Finite-size gap criteria for a qutrit chain with a matrix-product ground state

On an infinite chain with the states |0⟩, |1⟩, |2⟩, Ω has amplitudes ⋯A(s₁)A(s₂)⋯, where
A(0) = [[2,2], [1,0]]
A(1) = [[1,1], [0,1]]
A(2) = [[1,0], [1,0]]
In H = Σhᵢ, each h projects 2 adjacent sites on the kernel of their density matrix in Ω. Bound the bulk gap Δ.

All bounds are rounded outwards (lower ones down, upper ones up). The percentage width comes from the printed bounds, as does the percentage after “at least”, which is rounded down.

The entries of A(s₁)A(s₂) give the 2-site states that occur in Ω:
(1,1): 6|00⟩ + 2|01⟩ + 4|02⟩ + 3|10⟩ + |11⟩ + 2|12⟩ + 2|20⟩ + |21⟩ + |22⟩
(1,2): 4|00⟩ + 4|01⟩ + 2|10⟩ + 2|11⟩ + 2|20⟩ + |21⟩
(2,1): 2|00⟩ + |01⟩ + |02⟩ + |10⟩ + |12⟩ + 2|20⟩ + |21⟩ + |22⟩
(2,2): 2|00⟩ + |01⟩ + |11⟩ + 2|20⟩ + |21⟩
They span 4 of 9 dimensions. Products of length 2 span all 2×2 matrices and 3 sites have exactly 4 zero-energy states. So on any longer stretch those differ only by their end indices, and Ω is the infinite chain's only one. The range of h is the orthogonal complement, spanned by these vectors:
|01⟩ + |02⟩ − |10⟩ − |11⟩ − |12⟩
|20⟩ − 2|21⟩
|00⟩ − |01⟩ − |02⟩ + |10⟩ − |11⟩ − |12⟩
|00⟩ − |02⟩ − |10⟩ + |12⟩ − |20⟩ + |22⟩
|01⟩ − |10⟩ − |11⟩ + 2|12⟩ − 2|22⟩

H² is H plus anticommutators, and only those of overlapping terms can be negative. Projectors obey {h₁,h₂} ≥ −c(h₁ + h₂), where c² is the largest eigenvalue x < 1 of h₁h₂. Its distinct blocks with such an x above 0:
On the 27 states connected to |000⟩ h₁ and h₂ have ranks 15 and 15; x = 0.813
So c ≤ 0.902: H² ≥ (1 − 2c)H has coefficient −0.804 and fails.

Finite-size criteria. Let εₘ be the least nonzero level of m consecutive terms. Here ε₅ ≥ 0.0784, so for weights wⱼ the translates of (Σwⱼhⱼ)² sum to at least ε₅(Σwⱼ)²H/5, by Cauchy–Schwarz. That sum counts the products of terms n apart with weight qₙ = Σwⱼwⱼ₊ₙ. Compared with q₁H², it lacks only products of commuting terms, which are ≥ 0, and h² = h bounds its excess.
Knabe's flat weights: w = (1, 1, 1, 1, 1), q = (5, 4, 3, 2, 1), so 4H² + H ≥ (5²/5)·0.0784H, which is empty unless ε₅ > 1/5.
Gosset and Mozgunov's j(m + 1 − j): w = (5, 8, 9, 8, 5), q = (259, 224, 154, 80, 25), so 224H² + 35H ≥ (35²/5)·0.0784H, which is empty unless ε₅ > 1/7.

The transfer map E(X) = ΣA(s)XA(s)ᵀ is [[6,5,5,5], [3,1,2,1], [3,2,1,1], [2,0,0,1]] on X₁₁,X₁₂,X₂₁,X₂₂. From (x + 2)(x + 1)(x − 1)(x − 11) = 0 its top eigenvalue is λ = 11, with left eigenvector L = [[8,5], [5,5]] and right R = [[5,2], [2,1]]. The next in modulus is −2, so the correlation length is 0.587.

One site has density matrix [[485,235,232], [235,115,111], [232,111,115]]/715. A single mode Σₓe^(ikx)(Oₓ − ⟨O⟩)Ω is orthogonal to Ω, so Δ is at most its energy f/S, where f and S are the Fourier sums over all x of ⟨O₀†HOₓ⟩ and of the connected Cₓ = ⟨O₀†Oₓ⟩. Cₓ and S come from unrounded values:
O | ⟨O⟩ | C₀, C₁, C₂ | f | k | S | Δ ≤
|0⟩⟨0| | 97/143 | 0.218, −0.000362, 0.000297 | 0.3344 − 0.01805 cos k | 0 | 0.2180 | 1.46
|0⟩⟨1| | 47/143 | 0.0528, −7/1859, 0.000800 | 0.0776 − 0.00976 cos k | π | 0.0623 | 1.41
|0⟩⟨2| | 232/715 | 0.0556, 0.00508, 0.000940 | 0.0863 − 0.000844 cos k | 0 | 0.0672 | 1.28
|1⟩⟨0| | 47/143 | 0.570, −7/1859, 0.000800 | 0.710 − 0.0900 cos k | 0 | 0.564 | 1.10
|1⟩⟨1| | 23/143 | 0.135, −0.00286, 0.000519 | 0.1686 − 0.01905 cos k | 0 | 0.1301 | 1.15
|1⟩⟨2| | 111/715 | 0.137, 0.00794, −0.000487 | 0.1643 − 0.01386 cos k | 0 | 0.1518 | 0.992
|2⟩⟨0| | 232/715 | 0.573, 0.00508, 0.000940 | 0.2708 + 0.06790 cos k | π | 0.5654 | 0.359
|2⟩⟨1| | 111/715 | 0.137, 0.00794, −0.000487 | 0.06761 + 0.02216 cos k | π | 0.1198 | 0.380
|2⟩⟨2| | 23/143 | 0.135, −0.0112, 0.00204 | 0.06114 + 0.005802 cos k | π | 0.1625 | 0.341
Optimizing a plane wave of one tensor B that replaces the A's on 1, 2, 3, 4, 5 sites (8, 24, 72, 216, 648 parameters, 2 s) gives Δ ≤ 0.0775, 0.07303, 0.072945, 0.072940, 0.072939 at k = π.

The lower bounds from each length follow, but no length makes a finite-size criterion positive. A semidefinite program also finds a γ for which H² − γH splits into positive m-term pieces and positive distant products, so Δ ≥ γ.
m | largest matrix | εₘ ≥ | unknowns in the program | γ | seconds
2 | 27 | 0.0980 | 15 | fails (≈ −0.22) | 0.01
3 | 81 | 0.0860 | 276 | 0.0699 | 0.1
4 | 243 | 0.0809 | 3003 | 0.072849 | 8
5 | 729 | 0.0784 | – | not run | 0.4

So 0.072849 ≤ Δ ≤ 0.072939, a width of 0.12% of the upper bound. The level ε₅ exceeds Δ by at least 7.4%.

Multiplying A(0) by t and rebuilding h gives these brackets, from γ on 3 terms and B on 4 sites:
t | correlation length | Δ
1/3 | 0.580 | 0.0601 to 0.0610
1/2 | 0.420 | 0.104 to 0.105
1 | 0.587 | 0.0699 to 0.0730
2 | 0.707 | 0 to 0.0150
3 | 0.735 | 0 to 0.00529